Uncertainty principles compared for a Coulomb-plus-linear potential in four dimensions

(a) A particle in four dimensions has H = −∇² + V with V = r/4 + 16/r (ħ²/2m = 1). E₀ is its lowest energy with angular momentum ℓ = 3. Find which inequalities for the kinetic energy T bound E₀, and how well.
(b) As in (a), with V = r/2 + 16/r.
(c) As in (a), with V = 2r + 16/r.

Bounds are rounded outwards (lower ones down, upper ones up). Gaps and percentages come from the rounded numbers as printed.

(a) Writing ψ = r³Yf(r), with Y a spherical harmonic, makes f a radial function in 10 dimensions, with ∇²f = f″ + 9f′/r and weight r⁹.

The radial field r^q has divergence (q + 9)r^(q − 1), so Cauchy–Schwarz gives 4T⟨r^(2q)⟩ ≥ (q + 9)²⟨r^(q − 1)⟩². The power means ⟨r^k⟩^(1/k) grow with k.

Hardy, q = −1. T ≥ 16⟨1/r²⟩, so H ≥ U = r/4 + 16/r + 16/r², and
  r²(U − 211/50) = r³/4 − 211r²/50 + 16r + 16 = (1/4)r(r − 44/5)² + (9/50)(r − 28/3)² + 8/25 ≥ 0
gives E₀ ≥ 211/50 = 4.22.

Coulomb, q = 0. With s = 1/⟨1/r⟩, T ≥ 81/(4s²), while ⟨r⟩ ≥ s and ⟨1/r⟩ = 1/s. So ⟨H⟩ ≥ F = s/4 + 16/s + 81/(4s²), and
  s²(F − 171/40) = s³/4 − 171s²/40 + 16s + 81/4 = (s − 9)²(s/4 + 13/72) + (2/45)(s − 45/4)² ≥ 0
gives E₀ ≥ 171/40 = 4.275.

Intermediate, q = 1/2. With s = ⟨r⟩, ⟨1/√r⟩² ≥ 1/s and T ≥ 361/(16s²), while ⟨r⟩ = s and ⟨1/r⟩ ≥ 1/s. So ⟨H⟩ ≥ F = s/4 + 16/s + 361/(16s²), and
  s²(F − 43/10) = s³/4 − 43s²/10 + 16s + 361/16 = (1/4)s(s − 46/5)² + (3/10)(s − 43/5)² + 749/2000 ≥ 0
gives E₀ ≥ 43/10 = 4.3.

Heisenberg, q = 1. With s = √⟨r²⟩, T ≥ 25/s². But ⟨r⟩ ≤ s points the wrong way for r/4, so the minimum of s/4 + 16/s + 25/s², about 4.334, is not shown to be a bound.

Upper bound. The mean energy of any trial state is at least E₀. Take f = φ = r⁹ e^(−3r/2), so that f′/φ = 9/r − 3/2. Averaging over the normalized φ², ⟨rⁿ⁺¹⟩/⟨rⁿ⟩ = (n + 28)/3, so ⟨1/r²⟩ = 1/78, ⟨1/r⟩ = 1/9 and ⟨r⟩ = 28/3. Then
  kinetic = ⟨9/4 − 27/r + 81/r²⟩ = 9/4 − 3 + 27/26 = 15/52
  potential = ⟨r/4 + 16/r⟩ = 7/3 + 16/9 = 37/9
and E₀ ≤ 15/52 + 37/9 = 2059/468 < 4.3996.

So 4.3000 ≤ E₀ ≤ 4.3996, a gap of 25% of the height above the bottom of the well (0.398). Numerically (uncertified) E₀ ≈ 4.39800. On the same scale the lower bounds 4.2200, 4.2750 and 4.3000 miss it by 45%, 31% and 25%, and the upper by 0.40%.

(b) Hardy, q = −1. T ≥ 16⟨1/r²⟩, so H ≥ U = r/2 + 16/r + 16/r², and
  r²(U − 73/12) = r³/2 − 73r²/12 + 16r + 16 = (r − 13/2)²(r/2 + 11/32) + (7/96)(r − 9/2)² ≥ 0
gives E₀ ≥ 73/12 > 6.0833.

Coulomb, q = 0. With s = 1/⟨1/r⟩, T ≥ 81/(4s²), while ⟨r⟩ ≥ s and ⟨1/r⟩ = 1/s. So ⟨H⟩ ≥ F = s/2 + 16/s + 81/(4s²), and
  s²(F − 99/16) = s³/2 − 99s²/16 + 16s + 81/4 = (s − 20/3)²(s/2 + 125/336) + (3/28)(s − 53/9)² ≥ 0
gives E₀ ≥ 99/16 = 6.1875.

Intermediate, q = 1/2. With s = ⟨r⟩, ⟨1/√r⟩² ≥ 1/s and T ≥ 361/(16s²), while ⟨r⟩ = s and ⟨1/r⟩ ≥ 1/s. So ⟨H⟩ ≥ F = s/2 + 16/s + 361/(16s²), and
  s²(F − 156/25) = s³/2 − 156s²/25 + 16s + 361/16 = (s − 27/4)²(s/2 + 13/32) + (83/800)(s − 25/4)² ≥ 0
gives E₀ ≥ 156/25 = 6.24.

Heisenberg, q = 1. With s = √⟨r²⟩, T ≥ 25/s². But ⟨r⟩ ≤ s points the wrong way for r/2, so the minimum of s/2 + 16/s + 25/s², about 6.294, is not shown to be a bound.

Upper bound. Take f = φ = r⁹ e^(−2r), so that f′/φ = 9/r − 2. Averaging over the normalized φ², ⟨rⁿ⁺¹⟩/⟨rⁿ⟩ = (n + 28)/4, so ⟨1/r²⟩ = 8/351, ⟨1/r⟩ = 4/27 and ⟨r⟩ = 7. Then
  kinetic = ⟨4 − 36/r + 81/r²⟩ = 4 − 16/3 + 24/13 = 20/39
  potential = ⟨r/2 + 16/r⟩ = 7/2 + 64/27 = 317/54
and E₀ ≤ 20/39 + 317/54 = 4481/702 < 6.3832.

So 6.2400 ≤ E₀ ≤ 6.3832, a gap of 20% of the height above the bottom of the well (0.723). Numerically (uncertified) E₀ ≈ 6.37984. On the same scale the lower bounds 6.0833, 6.1875 and 6.2400 miss it by 41%, 27% and 19%, and the upper by 0.46%.

(c) Hardy, q = −1. T ≥ 16⟨1/r²⟩, so H ≥ U = 2r + 16/r + 16/r², and
  r²(U − 193/15) = 2r³ − 193r²/15 + 16r + 16 = 2r(r − 7/2)² + (17/15)(r − 15/4)² + 1/16 ≥ 0
gives E₀ ≥ 193/15 > 12.866.

Coulomb, q = 0. With s = 1/⟨1/r⟩, T ≥ 81/(4s²), while ⟨r⟩ ≥ s and ⟨1/r⟩ = 1/s. So ⟨H⟩ ≥ F = 2s + 16/s + 81/(4s²), and
  s²(F − 66/5) = 2s³ − 66s²/5 + 16s + 81/4 = 2s(s − 11/3)² + (22/15)(s − 245/66)² + 47/1188 ≥ 0
gives E₀ ≥ 66/5 = 13.2.

Intermediate, q = 1/2. With s = ⟨r⟩, ⟨1/√r⟩² ≥ 1/s and T ≥ 361/(16s²), while ⟨r⟩ = s and ⟨1/r⟩ ≥ 1/s. So ⟨H⟩ ≥ F = 2s + 16/s + 361/(16s²), and
  s²(F − 401/30) = 2s³ − 401s²/30 + 16s + 361/16 = (s − 15/4)²(2s + 377/240) + (1/16)(s − 11/4)² ≥ 0
gives E₀ ≥ 401/30 > 13.366.

Heisenberg, q = 1. With s = √⟨r²⟩, T ≥ 25/s². But ⟨r⟩ ≤ s points the wrong way for 2r, so the minimum of 2s + 16/s + 25/s², about 13.54, is not shown to be a bound.

Upper bound. The state f = e^(−a²r²/2) has ⟨rⁿ⁺²⟩/⟨rⁿ⟩ = (n + 10)/(2a²) and ⟨r⟩ = 315√π/(256a), and kinetic energy 5a². So ⟨H⟩ = 5a² + 315√π/(128a) + 35√π·a/8, which has a minimum near a = 0.569, and a = 7/12 gives E₀ ≤ 245/144 + 135√π/32 + 245√π/96 < 13.703.

A more flexible state does better. Take f = (1 − r/8)φ with φ = r^(11/2) e^(−5r/2), so that f′/φ = 5r/16 − 53/16 + 11/(2r). Averaging over the normalized φ², ⟨rⁿ⁺¹⟩/⟨rⁿ⟩ = (n + 21)/5, so ⟨1/r²⟩ = 5/76, ⟨1/r⟩ = 1/4, ⟨r⟩ = 21/5, ⟨r²⟩ = 462/25 and ⟨r³⟩ = 10626/125. Then
  norm = ⟨r²/64 − r/4 + 1⟩ = 231/800 − 21/20 + 1 = 191/800
  kinetic = ⟨25r²/256 − 265r/128 + 3689/256 − 583/(16r) + 121/(4r²)⟩ = 231/128 − 1113/128 + 3689/256 − 583/64 + 605/304 = 1947/4864
  potential = ⟨r³/32 − r²/2 + 9r/4 − 4 + 16/r⟩ = 5313/2000 − 231/25 + 189/20 − 4 + 4 = 5733/2000
and E₀ ≤ (1947/4864 + 5733/2000)/(191/800) < 13.683.

So 13.366 ≤ E₀ ≤ 13.683, a gap of 13% of the height above the bottom of the well (2.37). Numerically (uncertified) E₀ ≈ 13.6792. On the same scale the lower bounds 12.866, 13.200 and 13.366 miss it by 34%, 20% and 13%, and the upper bounds 13.703 and 13.683 by 1.0% and 0.16%.